Charge transfer with four strictly correlated electrons on 7 sites of a triangular lattice

A finite lattice model has four electrons, at most one per site. Along two unit vectors at 60°, the sites are A (0,0), B (1,1), C (3,0), D (3,1), E (4,1), F (3,2), G (3,3):

  A     C
     B   D E
          F
           G

The gate-screened pair energy 200(1/r − 1/√(r² + 16)) is rounded to w = 151, 70, 55, 34, 27, 20, 18, 12, 11, 8 at squared distances r² = 1, 3, 4, 7, 9, 12, 13, 19, 21, 27. For 0 ≤ x ≤ 0.8 the mean occupations are ρ = A x, B 0.6, C 0.9 − x, D 1 − x, E 0.6, F 0.7, G 0.2 + x. A plan is a mixture of configurations (lists of occupied sites) with these means, and V(x) is the least mean repulsion of any plan.

The pair energies are
   B  C   D   E   F   G
A 70 27  18  11  12   8
B    70  55  27  34  20
C       151  70  55  27
D           151 151  55
E               151  70
F                   151

Lower bounds. For a potential u on the sites, let c be the least of repulsion minus summed u over the 35 configurations. Averaging over a plan gives V(x) ≥ c + Σ u_i ρ_i(x), a line of slope u_A + u_G − u_C − u_D. Each u below is optimal at the stated x, and a configuration that attains c is in brackets.
1. At x = 0, u = (0, 102, 262, 424, 315, 307, 102) has c = 414 − 993 = −579 (ACDF) and Σuρ = 1145.3 − 584x, so V ≥ 566.3 − 584x.
2. At x = 0.8, u = (0, 50, 35, 150, 158, 247, 148) has c = 305 − 455 = −150 (ABEF) and Σuρ = 508.8 − 37x, so V ≥ 358.8 − 37x.
3. Lines 1 and 2 cross at x ≈ 0.38, where u = (0, 81, 205, 314, 226, 314, 176) has c = 414 − 833 = −419 (ACDF) and Σuρ = 937.7 − 343x, so V ≥ 518.7 − 343x.
4. Lines 1 and 3 cross at x ≈ 0.20, where u = (0, 102, 248, 410, 301, 367, 176) has c = 414 − 1025 = −611 (ACDF) and Σuρ = 1167.1 − 482x, so V ≥ 556.1 − 482x.
5. Lines 2 and 3 cross at x ≈ 0.52, where u = (0, 71, 92, 207, 194, 282, 148) has c = 305 − 547 = −242 (ABEF) and Σuρ = 675.8 − 151x, so V ≥ 433.8 − 151x.
6. Lines 3 and 4 cross at x ≈ 0.27, where u = (0, 81, 205, 367, 279, 367, 176) has c = 414 − 939 = −525 (ACDF) and Σuρ = 1059.6 − 396x, so V ≥ 534.6 − 396x.
7. Lines 3 and 5 cross at x ≈ 0.44, where u = (0, 77, 151, 260, 172, 260, 126) has c = 340 − 597 = −257 (ABDF) and Σuρ = 752.5 − 285x, so V ≥ 495.5 − 285x.
8. Lines 2 and 5 cross at x ≈ 0.66, where u = (0, 71, 57, 172, 159, 247, 148) has c = 305 − 477 = −172 (ABEF) and Σuρ = 563.8 − 81x, so V ≥ 391.8 − 81x.
9. Lines 5 and 7 cross at x ≈ 0.46, where u = (0, 77, 98, 207, 172, 260, 126) has c = 340 − 544 = −204 (ABDF) and Σuρ = 651.8 − 179x, so V ≥ 447.8 − 179x.

Upper bounds. At both ends, and wherever the highest line changes, a plan attains it:
x = 0: 0.4 BCDF + 0.2 CDEF + 0.2 CDEG + 0.1 BCDE + 0.1 BDEF costs 0.4·516 + 0.2·729 + 0.2·524 + 0.1·524 + 0.1·569 = 566.3.
Lines 1 and 4, x = 10.2/102 = 0.1: 0.3 BCDF + 0.3 CDEG + 0.2 BDEF + 0.1 ACDF + 0.1 BCEF costs 0.3·516 + 0.3·524 + 0.2·569 + 0.1·414 + 0.1·407 = 507.9.
Lines 4 and 6, x = 21.5/86 = 0.25: 0.3 BDEG + 0.25 ACDF + 0.25 BCEF + 0.15 CDFG + 0.05 BDEF costs 0.3·378 + 0.25·414 + 0.25·407 + 0.15·590 + 0.05·569 = 435.6.
Lines 6 and 3, x = 15.9/53 = 0.3: 0.3 BDEG + 0.2 ACDF + 0.2 BCEF + 0.1 ACEF + 0.1 BDFG + 0.1 CDFG costs 0.3·378 + 0.2·414 + 0.2·407 + 0.1·326 + 0.1·466 + 0.1·590 = 415.8.
Lines 3 and 7, x = 23.2/58 = 0.4: 0.3 ACEF + 0.3 BDEG + 0.2 BDFG + 0.1 ACDF + 0.1 BCFG costs 0.3·326 + 0.3·378 + 0.2·466 + 0.1·414 + 0.1·357 = 381.5.
Lines 7 and 9, x = 47.7/106 = 0.45: 0.3 ACEF + 0.3 BDEG + 0.2 BDFG + 0.1 ACFG + 0.05 ABDF + 0.05 BCFG costs 0.3·326 + 0.3·378 + 0.2·466 + 0.1·280 + 0.05·340 + 0.05·357 = 367.25.
Lines 9 and 5, x = 14/28 = 0.5: 0.3 BDEG + 0.2 ACEF + 0.2 ACFG + 0.2 BDFG + 0.1 ABEF costs 0.3·378 + 0.2·326 + 0.2·280 + 0.2·466 + 0.1·305 = 358.3.
Lines 5 and 8, x = 42/70 = 0.6: 0.3 ACFG + 0.3 BDEG + 0.2 ABEF + 0.1 ADFG + 0.1 BEFG costs 0.3·280 + 0.3·378 + 0.2·305 + 0.1·395 + 0.1·453 = 343.2.
Lines 8 and 2, x = 33/44 = 0.75: 0.3 ABEG + 0.25 ADFG + 0.25 BEFG + 0.15 ACFG + 0.05 ABEF costs 0.3·206 + 0.25·395 + 0.25·453 + 0.15·280 + 0.05·305 = 331.05.
x = 0.8: 0.3 ABEG + 0.2 ADFG + 0.2 BEFG + 0.1 ABFG + 0.1 ACFG + 0.1 AEFG costs 0.3·206 + 0.2·395 + 0.2·453 + 0.1·295 + 0.1·280 + 0.1·403 = 329.2.
Mixing neighbouring plans attains it in between, so V is exact throughout. Its greatest sag below its end-to-end chord is 66.25, and relative to that the largest gap was 66% with 2 lines, 23% with 3 or 4, 6.1% with 5 to 7 and 1.7% with 8.

At a kink two potentials are optimal, so their difference stops a combination of counts n from fluctuating:
x | slope | in every optimal plan
0.1 | −584 → −482 | 44n(G) + 37n(F) + 7n(AB) = 44, and also n(FG) = 1
0.25 | −482 → −396 | 43n(CD) + 22n(E) + 21n(B) = 86, and also n(BCD) = 2
0.3 | −396 → −343 | n(DEF) = 2
0.4 | −343 → −285 | 27n(A) + 25n(B) + 2n(G) = 27, and also n(AB) = 1
0.45 | −285 → −179 | n(CD) = 1
0.5 | −179 → −151 | 14n(BC) + 11n(AD) = 25
0.6 | −151 → −81 | n(ABG) = 2
0.75 | −81 → −37 | 22n(CD) + 21n(B) + n(E) = 22, and also n(BCD) = 1
For any bias b between −285 and −179, V(x) − bx is least at x = 0.45.